Weighted clusters for the spin-1/2 XXZ model on the Shastry–Sutherland lattice with centred squares, J = (1, 1, 1), Δ = 0.5

Spins 1/2 sit on the infinite Shastry–Sutherland lattice with centred squares. Its 2D cell has six sites (A1 to A4, B1, B2), and A2(0,−1) is A2 shifted by (0,−1) cells. Each cell's 18 bonds form three symmetry classes:
class 1, J₁ = 1: A1–A2, A1–A2(0,−1), A1–A3, A1–A3(−1,0), A2–A4, A2–A4(−1,0), A3–A4, A3–A4(0,−1) (making a connected net)
class 2, J₂ = 1: A1–A4(−1,0), A2–A3(0,1) (making dimers)
class 3, J₃ = 1: A1–B1, A1–B2, A2–B1(0,1), A2–B2, A3–B1(1,0), A3–B2, A4–B1(1,1), A4–B2 (spokes, making a connected net)
H = Σ J (SˣᵢSˣⱼ + SʸᵢSʸⱼ + Δ SᶻᵢSᶻⱼ) counts each bond once, with Δ = 0.5 and ħ = 1. Bound the ground-state energy per site, e.

Bounds are rounded outwards (lower ones down, upper ones up). Unless stated otherwise, gaps and percentages come from the printed numbers.

Let t₁, t₂, t₃ be the means of ⟨SˣSˣ + SʸSʸ⟩ over each class and z₁, z₂, z₃ those of ⟨SᶻSᶻ⟩ over each class. Then e = (4/3)t₁ + (1/3)t₂ + (4/3)t₃ + (2/3)z₁ + (1/6)z₂ + (2/3)z₃. One bond splits by its total Sᶻ, with levels −0.625, 0.375, 0.125. Term by term, e ≥ −3 × 0.625 = −1.8750.

Any state bounds e from above. These repeat a unit along the given cell vectors, perhaps with commuting or disjoint gates on top, so that interval arithmetic can evaluate them on the infinite lattice.
optimized unit | repeated by | e ≤
twelve unentangled spins | (1,1) (1,−1) | −0.3216
twelve spins with 36 commuting gates exp(−iθSᶻSᶻ), one a bond, in local axes | (1,1) (1,−1) | −0.3954
one 12-site cluster | (1,1) (1,−1) | −0.3980
one 12-site cluster joined by three 4-site gates | (1,1) (1,−1) | −0.4208

For Anderson's cluster bound, spread one cell's total couplings, 8 for t₁, 2 for t₂, 8 for t₃, 4 for z₁, 1 for z₂ and 4 for z₃, over the matching terms in a cluster, to make an operator W. Averaged over its symmetry copies, ⟨W⟩ = 6e in the ground state, so e ≥ λ/6 for its lowest eigenvalue λ. The weights can be tuned, and other terms added with weights that cancel over equivalent places, since neither changes that average. These are six of 50 clusters tried with tuned weights, each the best trade-off of bound and simplicity in its size range, except V, picked as a weaker contrast:
I, A1 with five of its seven neighbours: A1, A4(−1,0), A2, A3(−1,0), B1, B2
II, A1 with its seven neighbours: A1, A4(−1,0), A2, A3(−1,0), B1, B2, A3, A2(0,−1)
III, A1 with its seven neighbours and two further sites: A1, A4(−1,0), A2, A3(−1,0), B1, B2, A3, A2(0,−1), A4, A4(−1,−1)
IV, a class-2 bond with its ten neighbours: A1, A4(−1,0), A2, A3(−1,0), B1, B2, B1(0,1), B2(−1,0), A3, A2(−1,0), A2(0,−1), A3(−1,1)
V, a class-1 square with eight of its 13 neighbours: A1, A2, A4, A3, A1(1,0), A2(0,−1), A3(0,1), A4(−1,0), B1, B1(1,0), B1(0,1), B1(1,1)
VI, A1 with its seven neighbours and six further sites: A1, A4(−1,0), A2, A3(−1,0), B1, B2, A3, A2(0,−1), A4, A4(−1,−1), B1(0,1), B2(−1,0), A2(−1,0), A3(−1,1)

The table has certified lower bounds on e, with the number of free weights in brackets. The gap is from a row's best bound to the best trial state's energy, relative to that energy's magnitude, 0.4208.
cluster | sites | bonds by class | equal weights | tuned weights | added pair terms | added four-site terms | gap | seconds
I | 6 | 4+1+4 | −0.7482 | −0.5753 (4) | none free | −0.5752 (5) | 37% | 0.2
II | 8 | 6+2+6 | −0.6775 | −0.5067 (10) | −0.5062 (12) | −0.5053 (23) | 20% | 0.5
III | 10 | 10+2+8 | −0.5931 | −0.5035 (16) | −0.4951 (24) | not run | 18% | 0.8
IV | 12 | 8+3+12 | −0.6230 | −0.4928 (8) | −0.4913 (12) | not run | 17% | 2
V | 12 | 8+4+8 | −0.7199 | −0.5807 (4) | −0.5767 (8) | not run | 37% | 1
VI | 14 | 12+3+14 | −0.5790 | −0.4900 (26) | −0.4834 (62) | not run | 15% | 29
On VI, tuned weights close 56% of the gap from −0.5790 and added pair terms 4.2%. The 10 sites of III beat the 12 of V by 0.0816.

Number the sites of IV from 1 to 12. Each row's terms share its weight evenly.
for | terms | equal weight | mean in a ground state of that W | tuned weight
t₁ | 1–3, 1–4, 2–3, 2–4 | 4 | −0.271 | 4.78
t₁ | 1–9, 1–11, 2–10, 2–12 | 4 | −0.174 | 3.22
t₂ | 1–2 | 2/3 | 0.153 | 1.66
t₂ | 9–11, 10–12 | 4/3 | −0.040 | 0.34
t₃ | 1–5, 1–6, 2–7, 2–8 | 8/3 | 0.117 | 4.68
t₃ | 3–6, 3–7, 4–5, 4–8 | 8/3 | −0.192 | 1.73
t₃ | 5–11, 6–9, 7–12, 8–10 | 8/3 | −0.426 | 1.59
z₁ | 1–3, 1–4, 2–3, 2–4 | 2 | −0.108 | 2.31
z₁ | 1–9, 1–11, 2–10, 2–12 | 2 | −0.074 | 1.69
z₂ | 1–2 | 1/3 | 0.045 | 1.02
z₂ | 9–11, 10–12 | 2/3 | −0.017 | −0.02
z₃ | 1–5, 1–6, 2–7, 2–8 | 4/3 | 0.038 | 2.61
z₃ | 3–6, 3–7, 4–5, 4–8 | 4/3 | −0.071 | 0.42
z₃ | 5–11, 6–9, 7–12, 8–10 | 4/3 | −0.202 | 0.97
Equal weights let t₃ be −0.426 on 5–11 but 0.117 on the equivalent 1–5. Tuning gives these two terms the weights 0.40 and 1.2, and both means become −0.161 in a mixture of the tuned W's lowest states. For total Sᶻ = 0, 1, 2, 3, 4, W's lowest levels are −2.9566, −2.9565, −2.9319, −2.8276, −2.6925, and no other sector goes below the least of them. With these rounded weights, interval Cholesky factorization proves W ≥ −2.9567, so e ≥ −0.4928.

That optimum still tells apart operators that the lattice makes equivalent. Added terms equalize the sets (a), (b) and (c) in turn, each the best of up to four tried, using three of the four further free weights.
set | added terms | mean just before its turn | weight
(a) | Sᶻ₅Sᶻ₆, Sᶻ₇Sᶻ₈ | 0.026 | 0.155
(a) | Sᶻ₅Sᶻ₈, Sᶻ₆Sᶻ₇ | −0.027 | −0.155
(b) | SˣSˣ + SʸSʸ on 5–6, 7–8 | 0.030 | 0.183
(b) | SˣSˣ + SʸSʸ on 5–8, 6–7 | −0.025 | −0.183
(c) | SˣSˣ + SʸSʸ on 1–7, 1–8, 2–5, 2–6 | 0.105 | −0.206
(c) | SˣSˣ + SʸSʸ on 5–9, 6–11, 7–10, 8–12 | 0.122 | 0.206
The 14 earlier weights are now 4.851, 3.149, 1.645, 0.355, 4.839, 1.685, 1.476, 2.485, 1.515, 1.041, −0.041, 2.689, 0.471, 0.84. With this rounding, W ≥ −2.9482, so e ≥ −0.4914, a gain of 0.0014. With unrounded weights, the three steps bring 52%, 28% and 20% of the gain. The table's −0.4913 comes from a separate certificate, with all twelve free weights tuned to seven decimals.

The best lower bound is the table's entry for VI with added pair terms, whose certificate isn't printed. So −0.4834 ≤ e ≤ −0.4208, which is 0.0992 to 0.1618 below the unentangled state's −0.3216. Diagonalizing 12 sites with periods (1,1) (1,−1) gives an uncertified −0.4734.
uncertified mean | optimum of cluster VI | best trial state | difference × coefficient in e
t₁ | −0.0972 | −0.0209 | 0.1017
t₂ | −0.1759 | −0.2710 | −0.0317
t₃ | −0.1570 | −0.1772 | −0.0269
z₁ | −0.0407 | −0.0155 | 0.0168
z₂ | −0.0739 | −0.0960 | −0.0037
z₃ | −0.0694 | −0.0604 | 0.0060
The last column adds up to 0.0622, which differs from cluster VI's gap of 0.0626 owing to rounding.

Retuning cluster IV, without added terms, at other values of Δ gives these bounds, beside some of its uncertified means:
Δ | e ≥ | z₁ | z₂ | z₃
−0.1 | −0.4000 | −0.03 | −0.06 | −0.06
0.1 | −0.4283 | −0.03 | −0.07 | −0.06
0.3 | −0.4592 | −0.03 | −0.07 | −0.07
0.7 | −0.5286 | −0.04 | −0.08 | −0.08
0.9 | −0.5661 | −0.05 | −0.08 | −0.08
1.3 | −0.6454 | −0.05 | −0.09 | −0.08
Used as a trial state at another Δ, the original ground state has energy e + ((4/3)z₁ + (1/3)z₂ + (4/3)z₃)(Δ − 0.5), which can't be below that row's bound. Since e ≤ −0.4208, Δ = 1.3 gives (4/3)z₁ + (1/3)z₂ + (4/3)z₃ ≥ (−0.6454 + 0.4208)/0.8 ≥ −0.281 and Δ = −0.1 gives (4/3)z₁ + (1/3)z₂ + (4/3)z₃ ≤ (−0.4000 + 0.4208)/(−0.6) ≤ −0.034.